Tsirelson's bound for a Bell operator with 4 + 4 observables

Hermitian operators Aᵢ on one system and Bⱼ on another all square to 1. Let E₀ be the least mean of H over all such operators and all states. Does the bound for numbers ±1 still hold?
  (a) H = A₁(B₁ + 2B₂ + 2B₃ + B₄) + A₂(B₁ − B₂ − B₄) + A₃(B₂ + B₄) + A₄(B₃ − B₄)
  (b) H = A₁(B₁ + B₂ + B₃ + B₄) + A₂(B₁ + B₂ + B₄) + A₃(B₂ − B₄) + A₄(B₃ + B₄)
  (c) H = A₁(2B₁ + B₂ + B₃ + B₄) + A₂(B₁ − 2B₂ + B₄) + A₃(B₂ + B₄) + A₄(B₃ − 2B₄)
  (d) H = A₁(2B₁ + B₂ + B₃ + 2B₄) + A₂(B₁ + B₂ − B₄) + A₃(B₂ − 2B₄) + A₄(B₃ − B₄)

Bounds are rounded outwards (lower ones down, upper ones up). Percentages come from the rounded numbers as printed.

(a) Write H = Σ AᵢCᵢ. With numbers ±1, the best A's give −Σ|Cᵢ|, and B₁ = 1 loses nothing. The signs of the B's give Σ|Cᵢ| = 9 for ++++, 7 for +++−, 7 for ++−+, 1 for ++−−, 3 for +−++, 7 for +−+−, 5 for +−−+, 9 for +−−−. So classically H ≥ −9.

For operators, with braces for anticommutators,
  C₁² = 10 + 2{B₁, B₂} + 2{B₁, B₃} + {B₁, B₄} + 4{B₂, B₃} + 2{B₂, B₄} + 2{B₃, B₄}
  C₂² = 3 − {B₁, B₂} − {B₁, B₄} + {B₂, B₄}
  C₃² = 2 + {B₂, B₄}
  C₄² = 2 − {B₃, B₄}
Weights are chosen roughly in proportion to 1/√⟨Cᵢ²⟩ at a numerical minimum of ⟨H⟩. The anticommutators cancel or fit into squares: W = C₁² + 2C₂² + 2C₃² + 4C₄² = 28 + 2{B₁, B₃} − {B₁, B₄} + 4{B₂, B₃} + 6{B₂, B₄} − 2{B₃, B₄} = 47 − [(1/2)(2B₁ − 2B₃ + B₄)² + (1/2)(−4B₂ + 2B₃ + 3B₄)²] ≤ 47. As ⟨AᵢCᵢ⟩² ≤ ⟨Cᵢ²⟩, Cauchy–Schwarz gives ⟨H⟩² ≤ (1 + 1/2 + 1/2 + 1/4)·47 = 423/4, and E₀ ≥ −3√47/2 ≥ −10.2835.

In a singlet, spin components along unit vectors a and b have the mean product −a·b, so an Aᵢ along Cᵢ gives minus its length. With Pauli matrices Z and X, take B₁ = Z, B₂ = X, B₃ = (4/5)Z + (3/5)X, B₄ = −(5/13)Z + (12/13)X. Then
  C₁ = (144/65)Z + (268/65)X, of length 4√5785/65
  C₂ = (18/13)Z − (25/13)X, of length √949/13
  C₃ = −(5/13)Z + (25/13)X, of length 5√26/13
  C₄ = (77/65)Z − (21/65)X, of length 7√130/65
and ⟨H⟩ ≤ −10.2392, which breaks the classical bound.

Hence −10.2835 ≤ E₀ ≤ −10.2392, a gap of 3.6% of the trial state's violation of the classical bound (10.2392 − 9 = 1.2392).

(b) The signs of the B's give Σ|Cᵢ| = 9 for ++++, 5 for +++−, 5 for ++−+, 5 for ++−−, 7 for +−++, 1 for +−+−, 3 for +−−+, 5 for +−−−. So classically H ≥ −9.

For operators,
  C₁² = 4 + {B₁, B₂} + {B₁, B₃} + {B₁, B₄} + {B₂, B₃} + {B₂, B₄} + {B₃, B₄}
  C₂² = 3 + {B₁, B₂} + {B₁, B₄} + {B₂, B₄}
  C₃² = 2 − {B₂, B₄}
  C₄² = 2 + {B₃, B₄}
Then W = C₁² + 2C₂² + 5C₃² + 2C₄² = 24 + 3{B₁, B₂} + {B₁, B₃} + 3{B₁, B₄} + {B₂, B₃} − 2{B₂, B₄} + 3{B₃, B₄} = 42 − [(1/2)(−3B₁ + 2B₂ − B₃ + 2B₄)² + (5/2)(B₁ − B₃)² + 2(B₃ − B₄)²] ≤ 42. So ⟨H⟩² ≤ (1 + 1/2 + 1/5 + 1/2)·42 = 462/5, and E₀ ≥ −9.6125.

Take B₁ = Z, B₂ = (12/13)Z + (5/13)X, B₃ = Z, B₄ = (12/13)Z − (5/13)X. Then
  C₁ = (50/13)Z, of length 50/13
  C₂ = (37/13)Z, of length 37/13
  C₃ = (10/13)X, of length 10/13
  C₄ = (25/13)Z − (5/13)X, of length 5√26/13
and ⟨H⟩ = −97/13 − 5√26/13 ≤ −9.4226, which breaks the classical bound.

Hence −9.6125 ≤ E₀ ≤ −9.4226, a gap of 45% of the trial state's violation of the classical bound (9.4226 − 9 = 0.4226).

(c) The signs of the B's give Σ|Cᵢ| = 8 for ++++, 8 for +++−, 8 for ++−+, 4 for ++−−, 8 for +−++, 8 for +−+−, 8 for +−−+, 6 for +−−−. So classically H ≥ −8.

For operators,
  C₁² = 7 + 2{B₁, B₂} + 2{B₁, B₃} + 2{B₁, B₄} + {B₂, B₃} + {B₂, B₄} + {B₃, B₄}
  C₂² = 6 − 2{B₁, B₂} + {B₁, B₄} − 2{B₂, B₄}
  C₃² = 2 + {B₂, B₄}
  C₄² = 5 − 2{B₃, B₄}
Then W = 2C₁² + 3C₂² + 6C₃² + 3C₄² = 59 − 2{B₁, B₂} + 4{B₁, B₃} + 7{B₁, B₄} + 2{B₂, B₃} + 2{B₂, B₄} − 4{B₃, B₄} = 78 − [(2B₁ + B₂ − 2B₃ − 2B₄)² + 3(B₁ − B₄)²] ≤ 78. So ⟨H⟩² ≤ (1/2 + 1/3 + 1/6 + 1/3)·78 = 104, and E₀ ≥ −2√26 ≥ −10.1981.

Take B₁ = Z, B₂ = (5/13)Z + (12/13)X, B₃ = (5/13)Z + (12/13)X, B₄ = (12/13)Z − (5/13)X. Then
  C₁ = (48/13)Z + (19/13)X, of length √2665/13
  C₂ = (15/13)Z − (29/13)X, of length √1066/13
  C₃ = (17/13)Z + (7/13)X, of length √2
  C₄ = −(19/13)Z + (22/13)X, of length √5
and ⟨H⟩ ≤ −10.1328, which breaks the classical bound.

Hence −10.1981 ≤ E₀ ≤ −10.1328, a gap of 3.1% of the trial state's violation of the classical bound (10.1328 − 8 = 2.1328).

(d) The signs of the B's give Σ|Cᵢ| = 8 for ++++, 10 for +++−, 8 for ++−+, 6 for ++−−, 8 for +−++, 4 for +−+−, 8 for +−−+, 4 for +−−−. So classically H ≥ −10.

For operators,
  C₁² = 10 + 2{B₁, B₂} + 2{B₁, B₃} + 4{B₁, B₄} + {B₂, B₃} + 2{B₂, B₄} + 2{B₃, B₄}
  C₂² = 3 + {B₁, B₂} − {B₁, B₄} − {B₂, B₄}
  C₃² = 5 − 2{B₂, B₄}
  C₄² = 2 − {B₃, B₄}
Then W = 2C₁² + 3C₂² + 3C₃² + 4C₄² = 52 + 7{B₁, B₂} + 4{B₁, B₃} + 5{B₁, B₄} + 2{B₂, B₃} − 5{B₂, B₄} = 81 − [(2/3)(−2B₁ − B₂ + 3B₃)² + (1/3)(−5B₁ + 5B₂ + 3B₄)²] ≤ 81. So ⟨H⟩² ≤ (1/2 + 1/3 + 1/3 + 1/4)·81 = 459/4, and E₀ ≥ −3√51/2 ≥ −10.7122.

Take B₁ = Z, B₂ = (4/5)Z + (3/5)X, B₃ = (12/13)Z + (5/13)X, B₄ = −X. Then
  C₁ = (242/65)Z − (66/65)X, of length 22√130/65
  C₂ = (9/5)Z + (8/5)X, of length √145/5
  C₃ = (4/5)Z + (13/5)X, of length √185/5
  C₄ = (12/13)Z + (18/13)X, of length 6√13/13
and ⟨H⟩ ≤ −10.6517, which breaks the classical bound.

Hence −10.7122 ≤ E₀ ≤ −10.6517, a gap of 9.3% of the trial state's violation of the classical bound (10.6517 − 10 = 0.6517).